Ground-state bootstrap of a soft mode with three components

On the whole of ℝ³, with ħ = 1, H = ½(p_x² + p_y² + p_z²) + V and
  V = 0.5(x² + y² + z²) + 0.25(x² + y² + z²)² + (x²y² + x²z² + y²z²) + 0.5(x² + y² + z²)³.
Bound the ground energy E₀ on both sides.

Bounds, including derived ones, are rounded outwards (lower ones down, upper ones up). Widths and growth factors come from the printed numbers, and keep two significant digits.

Expanded, V = 0.5x⁶ + 1.5x⁴y² + 1.5x⁴z² + 1.5x²y⁴ + 3x²y²z² + 1.5x²z⁴ + 0.5y⁶ + 1.5y⁴z² + 1.5y²z⁴ + 0.5z⁶ + 0.25x⁴ + 1.5x²y² + 1.5x²z² + 0.25y⁴ + 1.5y²z² + 0.25z⁴ + 0.5x² + 0.5y² + 0.5z². The ground state is invariant under z → −z, y → −y, x → −x, (y, z) → (z, y) and (x, y) → (y, x). The partial derivatives of V are
  V_x = 3x⁵ + 6x³y² + 6x³z² + 3xy⁴ + 6xy²z² + 3xz⁴ + x³ + 3xy² + 3xz² + x
  V_y = 3x⁴y + 6x²y³ + 6x²yz² + 3y⁵ + 6y³z² + 3yz⁴ + 3x²y + y³ + 3yz² + y
  V_z = 3x⁴z + 6x²y²z + 6x²z³ + 3y⁴z + 6y²z³ + 3z⁵ + 3x²z + 3y²z + z³ + z
Stationarity, ⟨[H, O]⟩ = 0, gives
  O = xp_x: ⟨p_x²⟩ = 3⟨x⁶⟩ + 6⟨x⁴y²⟩ + 6⟨x⁴z²⟩ + 3⟨x²y⁴⟩ + 6⟨x²y²z²⟩ + 3⟨x²z⁴⟩ + ⟨x⁴⟩ + 3⟨x²y²⟩ + 3⟨x²z²⟩ + ⟨x²⟩
So E₀ = ⟨ε⟩, with ε = 2x⁶ + 6x⁴y² + 6x⁴z² + 6x²y⁴ + 12x²y²z² + 6x²z⁴ + 2y⁶ + 6y⁴z² + 6y²z⁴ + 2z⁶ + 0.75x⁴ + 4.5x²y² + 4.5x²z² + 0.75y⁴ + 4.5y²z² + 0.75z⁴ + x² + y² + z².

Every state has ⟨O†O⟩ ≥ 0, and the ground state also has ⟨O†[H, O]⟩ ≥ 0, as O cannot lower its energy. For O = ∂_x + W, with a polynomial W, these are ⟨P⟩ ≥ 0 and ⟨N⟩ ≥ 0, where
  P = xV_x + W² − W_x, N = ½V_xx − 2WV_x + 0.5|∇W|², and likewise in the other variables.

From below:
  O = ∂_x + 1.8x + 0.5x³ + 0.7xy² + 0.7xz²: P₁ = 3.25x⁶ + 6.7x⁴y² + 6.7x⁴z² + 3.49x²y⁴ + 6.98x²y²z² + 3.49x²z⁴ + 2.8x⁴ + 5.52x²y² + 5.52x²z² + 2.74x² − 0.7y² − 0.7z² − 1.8
  O = ∂_y + 1.8y + 0.7x²y + 0.5y³ + 0.7yz²: P₂ = 3.49x⁴y² + 6.7x²y⁴ + 6.98x²y²z² + 3.25y⁶ + 6.7y⁴z² + 3.49y²z⁴ + 5.52x²y² + 2.8y⁴ + 5.52y²z² − 0.7x² + 2.74y² − 0.7z² − 1.8
  O = ∂_z + 1.8z + 0.7x²z + 0.7y²z + 0.5z³: P₃ = 3.49x⁴z² + 6.98x²y²z² + 6.7x²z⁴ + 3.49y⁴z² + 6.7y²z⁴ + 3.25z⁶ + 5.52x²z² + 5.52y²z² + 2.8z⁴ − 0.7x² − 0.7y² + 2.74z² − 1.8
  ε − 0.507P₁ − 0.507P₂ − 0.507P₃ = 0.35225x⁶ + 0.83367x⁴y² + 0.83367x⁴z² + 0.83367x²y⁴ + 1.38342x²y²z² + 0.83367x²z⁴ + 0.35225y⁶ + 0.83367y⁴z² + 0.83367y²z⁴ + 0.35225z⁶ − 0.6696x⁴ − 1.09728x²y² − 1.09728x²z² − 0.6696y⁴ − 1.09728y²z² − 0.6696z⁴ + 0.32062x² + 0.32062y² + 0.32062z² + 2.7378
This equals 2.7378 + Σ vᵀGv, where the positive pivots of G's Gaussian elimination show that it is a sum of squares:
  v = (xz², xy², x³, x), G = [0.26567, 0.22971, 0.284335, −0.27464; 0.22971, 0.26567, 0.284335, −0.27464; 0.284335, 0.284335, 0.35225, −0.3348; −0.27464, −0.27464, −0.3348, 0.32062], pivots ≈ 0.27, 0.067, 0.026, 0.0013
  v = (yz², y³, x²y, y), G = [0.26567, 0.284335, 0.231, −0.27464; 0.284335, 0.35225, 0.284, −0.3348; 0.231, 0.284, 0.265, −0.274; −0.27464, −0.3348, −0.274, 0.32062], pivots ≈ 0.27, 0.048, 0.036, 0.0015
  v = (z³, y²z, x²z, z), G = [0.35225, 0.284, 0.284, −0.3348; 0.284, 0.265, 0.231, −0.274; 0.284, 0.231, 0.265, −0.274; −0.3348, −0.274, −0.274, 0.32062], pivots ≈ 0.35, 0.036, 0.036, 0.0015
Hence E₀ ≥ 2.7378.

From above:
  O = ∂_x + 3.3x: N₄ = −19.8x⁶ − 39.6x⁴y² − 39.6x⁴z² − 19.8x²y⁴ − 39.6x²y²z² − 19.8x²z⁴ + 0.9x⁴ − 10.8x²y² − 10.8x²z² + 1.5y⁴ + 3y²z² + 1.5z⁴ − 5.1x² + 1.5y² + 1.5z² + 5.945
  O = ∂_y + 3.3y: N₅ = −19.8x⁴y² − 39.6x²y⁴ − 39.6x²y²z² − 19.8y⁶ − 39.6y⁴z² − 19.8y²z⁴ + 1.5x⁴ − 10.8x²y² + 3x²z² + 0.9y⁴ − 10.8y²z² + 1.5z⁴ + 1.5x² − 5.1y² + 1.5z² + 5.945
  O = ∂_z + 3.3z: N₆ = −19.8x⁴z² − 39.6x²y²z² − 39.6x²z⁴ − 19.8y⁴z² − 39.6y²z⁴ − 19.8z⁶ + 1.5x⁴ + 3x²y² − 10.8x²z² + 1.5y⁴ − 10.8y²z² + 0.9z⁴ + 1.5x² + 1.5y² − 5.1z² + 5.945
  −ε − 0.16N₄ − 0.16N₅ − 0.16N₆ = 1.168x⁶ + 3.504x⁴y² + 3.504x⁴z² + 3.504x²y⁴ + 7.008x²y²z² + 3.504x²z⁴ + 1.168y⁶ + 3.504y⁴z² + 3.504y²z⁴ + 1.168z⁶ − 1.374x⁴ − 1.524x²y² − 1.524x²z² − 1.374y⁴ − 1.524y²z² − 1.374z⁴ − 0.664x² − 0.664y² − 0.664z² − 2.8536
This equals −3.76 + Σ vᵀGv:
  v = (z², y², x², 1), G = [0.904, 0.92, 0.92, −0.8895; 0.92, 0.944, 0.941, −0.9095; 0.92, 0.941, 0.946, −0.91; −0.8895, −0.9095, −0.91, 0.9064], pivots ≈ 0.90, 0.0077, 0.0068, 0.028
  v = (x³, x), G = [1.168, −1.16; −1.16, 1.156], pivots ≈ 1.2, 0.0039
  v = (y³, x²y, y), G = [1.168, 1.752, −1.159; 1.752, 3.504, −1.703; −1.159, −1.703, 1.155], pivots ≈ 1.2, 0.88, 0.0035
  v = (z³, x²z + y²z, z), G = [1.168, 1.752, −1.139; 1.752, 3.504, −1.682; −1.139, −1.682, 1.115], pivots ≈ 1.2, 0.88, 0.0035
Hence E₀ ≤ 3.76.

Give weight 1 to x, y and z and weight 3 to each momentum. Both conditions, for all O up to a total weight, and stationarity, for products of two such O, form a semidefinite program in the moments. Its least and greatest ⟨H⟩ bound E₀, and its duals are checked exactly. The width between the bounds is relative to the zero-point energy, E₀ − min V ≈ 2.80.

constraints | free moments | lower | upper | width | seconds
⟨V⟩ with position moments only | 6 | 0 | none | — | 0.03
weight 3, without ⟨O†[H, O]⟩ ≥ 0 | 6 | 2.741 | none | — | 0.05
weight 3 (23 operators) | 8 | 2.741 | 3.27 | 0.19 | 0.08
weight 4 (47 operators) | 16 | 2.777 | 2.8063 | 0.010 | 0.2
weight 5 (86 operators) | 26 | 2.79807 | 2.79963 | 5.6×10⁻⁴ | 0.4
weight 6 (150 operators) | 40 | 2.799034 | 2.799076 | 1.5×10⁻⁵ | 0.9
weight 7 (249 operators) | 61 | 2.79905286 | 2.79905290 | 1.4×10⁻⁸ | 2

Trial states give E₀ ≤ 2.829 (Hartree product) and E₀ ≤ 2.79905294 (24 oscillator states a variable). The bootstrap's upper bound passes the first at weight 4.

With constraints left out at weight 5, each bound's distance from the opposite end of the best interval, [2.79905286, 2.79905290], grows by the factor in brackets:

restriction | lower | upper
momenta appear in no product | 2.7938 (×5.3) | 3.19 (×680)
no O above weight 3 mixes variables | 2.778 (×21) | 3.09 (×500)
no O above weight 3 mixes three variables | 2.79807 (×1.0) | 2.8004 (×2.3)
⟨O†O⟩ only without momenta | 1.98 (×830) | 2.867 (×120)
⟨O†O⟩ only to weight 4 | 2.781 (×18) | 2.8054 (×11)

The same constraints bound other means. The further columns are uncertified.

mean of | certified at weight 5 | a loose optimum at weight 3, without ⟨O†[H, O]⟩ ≥ 0 | Hartree product state
x² | [0.20380, 0.20420] | 0.2050 | 0.20
x²y² | [0.03786, 0.03802] | 0.040 | 0.040
x⁴ | [0.11590, 0.11629] | 0.1288 | 0.11
p_x² | [1.25390, 1.25486] | 1.22 | 1.27

The loose optimum has ⟨x⁴⟩/⟨x²⟩² = 3.06, while the true ratio is in [2.779, 2.800]. O = x − 0.08x³ − 0.1xy² − 0.1xz² has zero mean, ⟨O[H, O]⟩ ≤ 0.4186 and ⟨O²⟩ ≥ 0.1719, so E₁ − E₀ ≤ 2.436 (diagonalization gives 2.433). The harmonic approximation min V + ½Σω, with min V ≈ 0 and ω ≈ 1, 1, 1, gives 1.5, which is provably too low.